The order of the low levels of BeLi⁵⁺ at R = 2.5 bohr

Two electrons move in the continuum around fixed nuclei: Be and Li are a distance R apart, where R = 2.5. In atomic units Ĥ = h₁ + h₂ + 1/r₁₂, with h = −∇²/2 − 4/r_Be − 3/r_Li. Energies omit the nuclear repulsion, 12/2.5 = 4.8. The point group is C∞v, of whose rotations about the z axis only multiples of 45° are used to sort the states. Levels are numbered 1¹Σ⁺, 2¹Σ⁺, … in each sector. How much of their order can be proved?

Bounds are rounded outwards (lower ones down, upper ones up). Gaps come from the printed numbers.

The states of h below −1.16 are counted by the eigenvalues above 1 of its Birman–Schwinger kernel. Expanding that in 1300 Sturmians, with a bound on the rest, shows that eigenvalue number 29 is at most 0.989, so there are only 28: 10×σ + 5×π + 3×δ + φ. Gaussian orbitals |i⟩ approximate those, and 4×σ + 2×π more allow for correlation. Bounds on their residuals prove h ≥ Σ eᵢ|i⟩⟨i| − 1.16(1 − P), where P projects on all 36. These are the main ones used below, with their radius about the centre of charge, their mean inverse distance from each kind of centre (which shows where they sit) and their e:

orbital | √⟨r²⟩ | ⟨1/r_Be⟩ | ⟨1/r_Li⟩ | e
1σ | 1.15 | 4.00 | 0.40 | −9.211
2σ | 1.51 | 0.41 | 2.99 | −6.123
3σ | 1.16 | 0.95 | 0.72 | −3.606
1π | 1.57 | 0.96 | 0.44 | −3.198
4σ | 2.1 | 1.04 | 0.32 | −2.927
2π | 1.9 | 0.52 | 0.77 | −2.560
5σ | 2.6 | 0.34 | 0.80 | −2.312

Without repulsion a configuration has its bare energy, the sum of its e. A state with an electron outside P is only known to lie above −9.211 − 1.16 = −10.371, a ceiling on every bound from these orbitals. Bazley's projection restores part of the repulsion: by Cauchy–Schwarz, 1/r₁₂ is at least the operator that is (Q r₁₂ Q)⁻¹ on a set Q of configurations and 0 elsewhere, so that replacement lowers every level. Here Q holds all 1296 products, and the true Ĥ in the same space gives upper bounds (23 s). Each gap is relative to the level's distance below the one-electron ion at −9.202.

level | leading configuration (uncertified) | its bare energy | lower | upper | gap
1¹Σ⁺ | (1σ)² 98% | −9.211 − 9.211 = −18.422 | −16.298 | −16.046 | 3.7%
2¹Σ⁺ | 1σ 2σ over 99% | −9.211 − 6.123 = −15.334 | −14.927 | −14.907 | 0.35%
1³Σ⁺ | 1σ 2σ over 99% | −9.211 − 6.123 = −15.334 | −14.927 | −14.907 | 0.35%
2³Σ⁺ | 1σ 3σ 96% | −9.211 − 3.606 = −12.817 | −12.074 | −12.048 | 0.91%
3¹Σ⁺ | 1σ 3σ 93% | −9.211 − 3.606 = −12.817 | −12.006 | −11.952 | 2.0%
1³Π | 1σ 1π 81% | −9.211 − 3.198 = −12.409 | −11.663 | −11.636 | 1.1%
1¹Π | 1σ 1π 72% | −9.211 − 3.198 = −12.409 | −11.634 | −11.598 | 1.5%
3³Σ⁺ | 1σ 4σ 90% | −9.211 − 2.927 = −12.138 | −11.369 | −11.338 | 1.5%
4¹Σ⁺ | 1σ 4σ 57% | −9.211 − 2.927 = −12.138 | −11.305 | −11.252 | 2.6%
2³Π | 1σ 2π 79% | −9.211 − 2.560 = −11.771 | −11.259 | −11.227 | 1.6%
2¹Π | 1σ 2π 69% | −9.211 − 2.560 = −11.771 | −11.227 | −11.176 | 2.6%
4³Σ⁺ | 1σ 5σ 92% | −9.211 − 2.312 = −11.523 | −11.200 | −11.183 | 0.86%
5¹Σ⁺ | 1σ 5σ 59% | −9.211 − 2.312 = −11.523 | −11.188 | −11.154 | 1.7%

The same calculation puts every other level at −10.768 or above, so exactly 5·1 + 2·2 + 4·3 + 2·6 = 33 states lie lower, counting each level's spin and spatial degeneracy. The proved order is 1¹Σ⁺ < {2¹Σ⁺, 1³Σ⁺} < 2³Σ⁺ < 3¹Σ⁺ < 1³Π < 1¹Π < 3³Σ⁺ < {4¹Σ⁺, 2³Π, 2¹Π, 4³Σ⁺, 5¹Σ⁺}, with chains of overlapping enclosures in braces. Within braces, 4¹Σ⁺ lies below 2¹Π, 4³Σ⁺ and 5¹Σ⁺; 2³Π lies below 4³Σ⁺ and 5¹Σ⁺.

Separate Temple–Lehmann bounds with correlated Gaussians narrow 1¹Σ⁺ to [−16.062401, −16.0623838], 2¹Σ⁺ to [−14.907332, −14.907285], 1³Σ⁺ to [−14.9080936, −14.9080525] and 1³Π to [−11.64112, −11.63949]. That sharpens the order to 1¹Σ⁺ < 1³Σ⁺ < 2¹Σ⁺ < 2³Σ⁺ < 3¹Σ⁺ < 1³Π < 1¹Π < 3³Σ⁺ < {4¹Σ⁺, 2³Π, 2¹Π, 4³Σ⁺, 5¹Σ⁺}. Within braces, 4¹Σ⁺ lies below 2¹Π, 4³Σ⁺ and 5¹Σ⁺; 2³Π lies below 4³Σ⁺ and 5¹Σ⁺.

Where one configuration makes up at least half of both a triplet and a singlet of the same symmetry, the best of these enclosures test Hund's rule. The means are those of the pure configuration in each spin:

configuration | levels | ⟨r₁₂⟩ | ⟨1/r₁₂⟩ | singlet − triplet | lower level
1σ 2σ | 1³Σ⁺, 2¹Σ⁺ | 2.52, 2.52 | 0.409, 0.409 | [0.0007205, 0.0008086] | triplet
1σ 3σ | 2³Σ⁺, 3¹Σ⁺ | 1.49, 1.44 | 0.809, 0.949 | [0.042, 0.122] | triplet
1σ 1π | 1³Π, 1¹Π | 1.40, 1.34 | 0.875, 1.00 | [0.00549, 0.04312] | triplet
1σ 4σ | 3³Σ⁺, 4¹Σ⁺ | 1.42, 1.38 | 0.844, 1.01 | [0.033, 0.117] | triplet
1σ 2π | 2³Π, 2¹Π | 2.45, 2.44 | 0.496, 0.527 | [0.000, 0.083] | undecided
1σ 5σ | 4³Σ⁺, 5¹Σ⁺ | 3.31, 3.31 | 0.333, 0.336 | [−0.005, 0.046] | undecided